O(3) quantum rotors on the cross-linked ladder

Each site of the infinite cross-linked ladder (two legs, with both diagonals in every square) has a unit vector n with 3 components, whose squared angular momentum L² has levels l(l + 1). A site has 2 leg bonds, 1 rung bond and 2 diagonal bonds.
H = ½ Σ L_i² − Σ_leg n_i·n_j − 3 Σ_rung n_i·n_j − Σ_diagonal n_i·n_j.
Bound the ground-state energy per site, e.

Bounds are rounded outwards (lower ones down, upper ones up). Gaps come from the printed bounds.

Write the coupling as −(7/2)n·γn, where the matrix γ has 1/7 on leg bonds, 3/7 on rung bonds and 1/7 on diagonal bonds. Then −1 ≤ γ ≤ 1, and dropping L² gives e ≥ −7/2. Next give each bond the share |γ_ij| of its ends' kinetic energy. Its ground state is rotation invariant, and there it is |γ_ij| times the pendulum L² − 7 cos θ, with cos θ = n_i·n_j, which is tridiagonal on the zonal harmonics C_l, since cos θ C_l = ((l + 1)C_(l+1) + l C_(l−1))/(2l + 1). Its off-diagonal entries are negative, so putting any positive numbers in place of the C_l bounds it by the least ratio of a row's value to its C_l. Successive ratios C_l/C_(l−1) = 0.54, 0.313, 0.198, 0.157, 1, 1, … give at least −3.783. The shares add up to ½ per site, so e ≥ −1.892.

Completing a square gives L_i² ≥ div F_i − F_i² for any tangent field F_i. For a matrix B = b(γ), let F_i be the part of (Bn)_i tangent to the sphere, and s = n_i·(Bn)_i. Then L_i² ≥ 2(B_ii − s) + s² − (Bn)_i², and s² − 2s ≥ −1. What is left of H is a quadratic form in unit vectors, which its extreme eigenvalue bounds, so
e ≥ tr b − 1/2 − ½ max(b² + 7γ),
with the trace taken per site and the maximum over −1 ≤ γ ≤ 1. Closed walks, with steps u = 1/7, v = 3/7 and w = 1/7, give tr γ² = 2u² + v² + 2w² = 13/49, tr γ³ = 12uvw = 36/343, tr γ⁴ = 6u⁴ + 12u²v² + 36u²w² + v⁴ + 12v²w² + 6w⁴ = 345/2401 and tr γ⁵ = 120u³vw + 40uv³w + 120uvw³ ≈ 0.107, while tr γ = 0.
b = 2.17 − 1.61γ has tr b = 2.17 and b² + 7γ = 4.7089 + 0.0126γ + 2.5921γ² ≤ 7.314, so e ≥ −1.987.
b = 2.62 − 1.59γ − 0.75γ² has tr b ≈ 2.42102 and b² + 7γ = 6.8644 − 1.3316γ − 1.4019γ² + 2.385γ³ + 0.5625γ⁴ ≤ 7.079, so e ≥ −1.619.
b = 2.65 − 1.41γ − 0.65γ² − 0.34γ³ has tr b ≈ 2.44187 and b² + 7γ = 7.0225 − 0.473γ − 1.4569γ² + 0.031γ³ + 1.3813γ⁴ + 0.442γ⁵ + 0.1156γ⁶ ≤ 7.063, so e ≥ −1.590.
The spherical model's b = √(7 − 7γ) has tr b ≥ 2.4814 by Gauss quadrature, so e ≥ −1.519, which is the spin-wave energy less 1/2.

From above, independent rotors with |ψ|² = exp(κ cos θ) have ⟨cos θ⟩ = m(κ) = coth κ − 1/κ and energy ¼κm − (7/2)m². At κ = 4.7, m = 0.7874 and e ≤ −1.244. If |ψ|² is the distribution of the directions of correlated Gaussian vectors, the bound is only −0.972.

The table collects the lower bounds, by the degree of b. Gaps to −1.244 are relative to the best trial state's |e|, 1.244.
method | e ≥ | gap | seconds
single bonds | −1.892 | 52% | –
degree 1 | −1.987 | 60% | 0.005
degree 2 | −1.619 | 30% | 0.01
degree 3 | −1.590 | 28% | 0.008
degree 5 | −1.545 | 24% | 0.02
degree 8 | −1.528 | 23% | 0.08
square root | −1.519 | 22% | 0.2
So −1.519 ≤ e ≤ −1.244. Second-order perturbation theory gives −(1 + 1/2 × 9 + 1)/6 ≈ −1.083, above a trial state. Spin waves give −7/2 + 2.481 ≈ −1.02, above a trial state.

With N components, the coupling scaled as N(N − 1), and the better lower bound's gap relative to the size of the upper bound:
N | factor | e ≥ (bonds) | e ≥ (square root) | e ≤ | state | gap
2 | 1/3 | −0.662 | −0.576 | −0.462 | product | 25%
5 | 10/3 | −6.09 | −4.61 | −3.80 | product | 21%
9 | 12 | −21.41 | −15.62 | −13.58 | Gaussian | 15%
16 | 40 | −70.52 | −50.42 | −46.65 | Gaussian | 8.1%
32 | 496/3 | −289.25 | −204.24 | −196.42 | Gaussian | 4.0%